Order of two Bloch levels at Γ in a square lattice with plane group p4mm

A particle in the infinite continuum has H = −∇² + V, with

V = −0.1 C₁ + 0.2 C₂ − 0.1 C₃
C₁ = cos x + cos y
C₂ = cos x cos y
C₃ = cos 2x cos y + cos x cos 2y

Lengths are in units of a/2π and energies of (2πħ/a)²/2m, for a square of side a. Reciprocal vectors G = (h, j) have integer entries, and |G|² = h² + j².

At Bloch vector k = (0, 0), sector A is even under (x, y) → (−x, y), and odd under (−y, −x). Sector B is odd under (−x, y) and (−x, −y). Bound their lowest levels, E_A and E_B, and Δ = E_B − E_A.

Bounds are rounded outwards (lower ones down, upper ones up). Percentages, and bounds on Δ for this V, come from the printed numbers.

Term by term V ≥ −(0.1×2 + 0.2×1 + 0.1×2) = −0.6, and subdividing the cell proves V ≥ v = −0.201.

Sector A has symmetrized waves of kinetic energy 1, 4, 5, …, of which eight are needed.

function | kinetic energy t | mean square
f₁ = cos x − cos y | 1 | 1
f₂ = cos 2x − cos 2y | 4 | 1
f₃ = cos 2x cos y − cos x cos 2y | 5 | 1/2
f₄ = cos 3x − cos 3y | 9 | 1
f₅ = cos 3x cos y − cos x cos 3y | 10 | 1/2
f₆ = cos 3x cos 2y − cos 2x cos 3y | 13 | 1/2
f₇ = cos 4x − cos 4y | 16 | 1
f₈ = cos 4x cos 2y − cos 2x cos 4y | 20 | 1/2

C₁f₁ = (1/2) f₂
C₂f₁ = −(1/2) f₁ + (1/2) f₃
C₃f₁ = −(1/2) f₂ + (1/2) f₅
Vf₁ = −0.1 f₁ + 0.1 f₃ − 0.05 f₅
C₁f₃ = (1/2) f₂ + (1/2) f₅
C₂f₃ = (1/4) f₁ − (1/4) f₃ + (1/4) f₄ + (1/4) f₆
C₃f₃ = −(1/4) f₂ + (1/4) f₇ + (1/4) f₈
Vf₃ = 0.05 f₁ − 0.025 f₂ − 0.05 f₃ + 0.05 f₄ − 0.05 f₅ + 0.05 f₆ − 0.025 f₇ − 0.025 f₈

So f₁ has energy θ = 1 − 0.1 = 0.9, and squared couplings (after normalization) w₃ = 0.1²/2 = 0.005 and w₅ = 0.05²/2 = 0.00125. Orthogonal to f₁ and f₃, H ≥ t + v ≥ 4 − 0.201 = 3.799. So E = 0.8986 is a lower bound if the Schur complement of H − E on f₁ and f₃ is nonnegative. Each other function lowers that by at most the product of its couplings over t + v − E, which leaves [[a, b], [b, c]], with
a = 0.0014 − 0.00125/8.9004 ≥ 0.00125
c = 2.0257 − 0.000625/2.9004 − 0.0025/7.9004 − 0.00125/8.9004 − 0.00125/11.9004 − 0.000625/14.9004 − 0.0003125/18.9004 ≥ 2.02486
|b| = |0.05 − 0.00125/8.9004| ≤ 0.04986
As a > 0 and ac ≥ b², E_A ≥ 0.8986. From above, f₁ + u f₃ has energy (0.9 + 0.1 u + 2.475 u²)/(1 + 0.5 u²), and u = −0.025 gives E_A ≤ 0.8988.

Sector B starts at t = 1, 2, 4, …, of which ten are needed.

function | t | mean square
g₁ = sin x | 1 | 1/2
g₂ = sin x cos y | 2 | 1/4
g₃ = sin 2x | 4 | 1/2
g₄ = sin 2x cos y | 5 | 1/4
g₅ = sin x cos 2y | 5 | 1/4
g₆ = sin 2x cos 2y | 8 | 1/4
g₇ = sin 3x | 9 | 1/2
g₈ = sin 3x cos y | 10 | 1/4
g₉ = sin 3x cos 2y | 13 | 1/4
g₁₀ = sin 2x cos 3y | 13 | 1/4

C₁g₁ = g₂ + (1/2) g₃
C₂g₁ = (1/2) g₄
C₃g₁ = −(1/2) g₂ + (1/2) g₆ + (1/2) g₈
Vg₁ = −0.05 g₂ − 0.05 g₃ + 0.1 g₄ − 0.05 g₆ − 0.05 g₈
C₁g₂ = (1/2) g₁ + (1/2) g₄ + (1/2) g₅
C₂g₂ = (1/4) g₃ + (1/4) g₆
C₃g₂ = −(1/4) g₁ + (1/4) g₄ − (1/4) g₅ + (1/4) g₇ + (1/4) g₉ + (1/4) g₁₀
Vg₂ = −0.025 g₁ + 0.05 g₃ − 0.075 g₄ − 0.025 g₅ + 0.05 g₆ − 0.025 g₇ − 0.025 g₉ − 0.025 g₁₀

Here θ = 1, and w₂ = 0.05²/2 = 0.00125, w₃ = 0.05² = 0.0025, w₄ = 0.1²/2 = 0.005, w₆ = 0.05²/2 = 0.00125 and w₈ = 0.05²/2 = 0.00125. Keeping g₁ and g₂, with E = 0.9964 below 4 − 0.201:
a = 0.0036 − 0.0025/2.8026 − 0.005/3.8026 − 0.00125/6.8026 − 0.00125/8.8026 ≥ 0.00106
c = 0.5018 − 0.0025/2.8026 − 0.003125/3.8026 − 0.00125/6.8026 − 0.000625/7.8026 − 0.000625/11.8026 ≥ 0.49976
|b| = |−0.025 + 0.0025/2.8026 + 0.00375/3.8026 + 0.00125/6.8026| ≤ 0.02294
As a > 0 and ac ≥ b², E_B ≥ 0.9964. From above, g₁ + u g₂ has energy (1 − 0.05 u + u²)/(1 + 0.5 u²), and u = 0.05 gives E_B ≤ 0.9988.

So far 0.0976 ≤ Δ ≤ 0.1002, which already puts A lower. Now let P project on a sector's n functions of least kinetic energy, listed above or not. Ritz's upper bound ignores the rest. Schur's lower bound keeps the couplings to them, but lowers V to −0.201 among them. Aronszajn's lowers W = V + 0.201 ≥ 0 to WP(PWP)⁻¹PW, and also bounds the second level, which Temple's inequality needs.

sector | n | Ritz (upper) | Schur | Aronszajn | Temple | (upper − best lower)/splitting | time
A | 1 | 0.9000 | 0.8985 | 0.8985 | 0.8978 | 1.5% | 3 ms
A | 3 | 0.89877 | 0.89863 | 0.89863 | 0.89838 | 0.14% | 3 ms
A | 7 | 0.89863455 | 0.89863451 | 0.89863451 | 0.89863438 | 4.1×10⁻⁵% | 3 ms
B | 1 | 1.0000 | 0.9959 | 0.9959 | 0.9860 | 4.2% | 3 ms
B | 3 | 0.9980 | 0.9965 | 0.9965 | 0.9911 | 1.5% | 3 ms
B | 7 | 0.99672 | 0.99659 | 0.99659 | 0.99563 | 0.13% | 3 ms
B | 17 | 0.99659949 | 0.99659948 | 0.99659948 | 0.99659941 | 1.0×10⁻⁵% | 4 ms

Hence 0.09796493 ≤ Δ ≤ 0.09796498, and A is lower. Among all the levels at this k (uncertified), E_A is band 2 and E_B is shared by bands 3 and 4.

First-order perturbation theory gives Δ = 0.1. Second order gives 0.9 − 0.005/4 − 0.00125/9 ≈ 0.898611 for A, which is provably too low, by about 0.024% of |Δ|. For B it gives 1 − 0.00125/1 − 0.0025/3 − 0.005/4 − 0.00125/7 − 0.00125/9 ≈ 0.996349, which is provably too low, by about 0.26% of |Δ|.

With λV in place of V, the two unrounded second-order sums predict Δ ≈ 0.1 λ − 0.002262 λ².

λ | predicted | certified Δ
−1 | −0.102 | [−0.103, −0.102]
0.25 | 0.0249 | [0.0248, 0.0249]
0.5 | 0.0494 | [0.0494, 0.0495]
1 | 0.0977 | [0.0979, 0.0980]
2 | 0.191 | [0.192, 0.193]
4 | 0.364 | [0.375, 0.376]